Levels of the one-dimensional well e^(−x²) − 0.5e^(−3x²), from integrals of the potential

On the whole line, H = −d²/dx² − g v(x), with v = e^(−x²) − 0.5e^(−3x²). Write its levels as −κ², with κ₁ > κ₂ > …. Bound κ₁ for g = 0.4, 1.2, 3.1, 6, 10 and 30, using only integrals of v and its derivatives. Relative errors are in brackets.

Bounds are rounded outwards (lower ones down, upper ones up). Percentages come from the printed numbers.

The Faddeev–Zakharov trace identities say that Σκ = I₁ + m₀, Σκ³ = I₃ − 3m₂, Σκ⁵ = I₅ + 5m₄ and Σκ⁷ = I₇ − 7m₆. The I are the Korteweg–de Vries integrals below, and mₙ = −∫₀^∞ kⁿ ln|t(k)| dk/π, where t is the transmission amplitude. Since |t| ≤ 1, the mₙ are moments of a positive measure, and dropping them gives bounds that alternate in direction.

Here v′ = x(3e^(−2x²) − 2)e^(−x²) and v″ = (4x² − 2)e^(−x²) + (3 − 18x²)e^(−3x²). Over the whole line, and enclosed in interval arithmetic,
∫v = √π − √3 √π/6 ≈ 1.2607905
∫v² = (−12 + √6 + 12√2)√π/24 ≈ 0.5479875
∫v³ = (−35 − 252√5 + 90√7 + 280√3)√π/840 ≈ 0.262919714
∫v⁴ = (240 − 160√6 − 24√10 + 5√3 + 180√2)√π/480 ≈ 0.1307394
∫v′² = (−6 + √6 + 4√2)√π/8 ≈ 0.4666747
∫vv′² = −√π/12 − 7√5 √π/25 + 2√3 √π/9 + 15√7 √π/98 ≈ 0.14255802
∫v″² = 3(−9 + 3√6 + 4√2)√π/8 ≈ 2.662219

I₁ = (1/4)∫gv ≈ 0.3151976g
I₃ = (3/16)∫g²v² ≈ 0.1027477g²
I₅ = (5/32)∫(g³v³ − g²v′²/2) ≈ 0.04108121g³ − 0.03645896g²
I₇ = (35/256)∫(g⁴v⁴ − 2g³vv′² + g²v″²/5) ≈ 0.01787453g⁴ − 0.03898071g³ + 0.07279505g²

For g ≤ 3.1 there is exactly one level: I₁ > 0 requires one, a wall at x = 0 removes at most one, and a validated node count finds none on either side of it. So κ₁ lies above I₁ and I₅^(1/5) (if I₅ > 0), and below I₃^(1/3) and I₇^(1/7). Cauchy–Schwarz does better: m₂² ≤ m₀m₄ raises the lower bound, and m₄² ≤ m₂m₆ lowers the upper one. Errors are measured from the middle of the node count's interval.
- g = 0.4: the four integrals are about 0.126079, 0.0164396, −0.00320424 and 0.00961003. So κ₁ is above 0.126 (40%), and below 0.255 (21%) and 0.516 (145%). Cauchy–Schwarz leaves 0.153 (27%) to 0.247 (17%), and node counting gives 0.2107 < κ₁ < 0.2108.
- g = 1.2: the four integrals are about 0.378237, 0.147957, 0.0184874 and 0.0745308. So κ₁ is above 0.378 (26%) and 0.450 (12%), and below 0.529 (4.0%) and 0.691 (36%). Cauchy–Schwarz leaves 0.481 (5.5%) to 0.523 (2.8%), and node counting gives 0.5087 < κ₁ < 0.5088.
- g = 3.1: the four integrals are about 0.977113, 0.987405, 0.873480 and 1.18904. So κ₁ is above 0.977 (1.1%) and 0.973 (1.5%), and below 0.9958 (0.76%) and 1.026 (3.8%). Cauchy–Schwarz leaves 0.9857 (0.26%) to 0.9896 (0.14%), and node counting gives 0.98825 < κ₁ < 0.98826.

With any number of levels, κ₁³ ≤ I₃, κ₁⁷ ≤ I₇ and κ₁² ≥ I₅/I₃. If κ₁³ has to exceed I₃/2, then κ₁⁵ + (I₃ − κ₁³)^(5/3) ≥ I₅ is stronger.
- g = 6: the four integrals are about 1.89119, 3.69892, 7.56102 and 17.3662. So κ₁ is below 1.547 (3.2%) and 1.5035 (0.25%), and above 1.429 (4.7%) and 1.4904 (0.62%). As I₁ exceeds the best upper bound, there are at least two levels. Node counting gives 1.49969 < κ₁ < 1.49970, and numerically κ ≈ 1.500 and 0.6184, whose cubes make up 98% of I₃.
- g = 10: the four integrals are about 3.15198, 10.2748, 37.4353 and 147.044. So κ₁ is below 2.18 (7.3%) and 2.0401 (0.44%), and above 1.90 (6.5%) and 2.03044 (0.037%). As I₁ exceeds the best upper bound, there are at least two levels. Node counting gives 2.031191 < κ₁ < 2.031192, and numerically κ ≈ 2.031 and 1.235, whose cubes make up 99.9% of I₃.
- g = 30: the four integrals are about 9.45593, 92.4729, 1076.38 and 13491.4. So κ₁ is below 4.53 (21%) and 3.90 (4.0%), and above 3.41 (9.0%). As I₁ exceeds twice the best upper bound, there are at least three levels. Node counting gives 3.748 < κ₁ < 3.749, and numerically κ ≈ 3.749, 3.128, 2.050 and 0.7733, whose cubes make up 99.9% of I₃.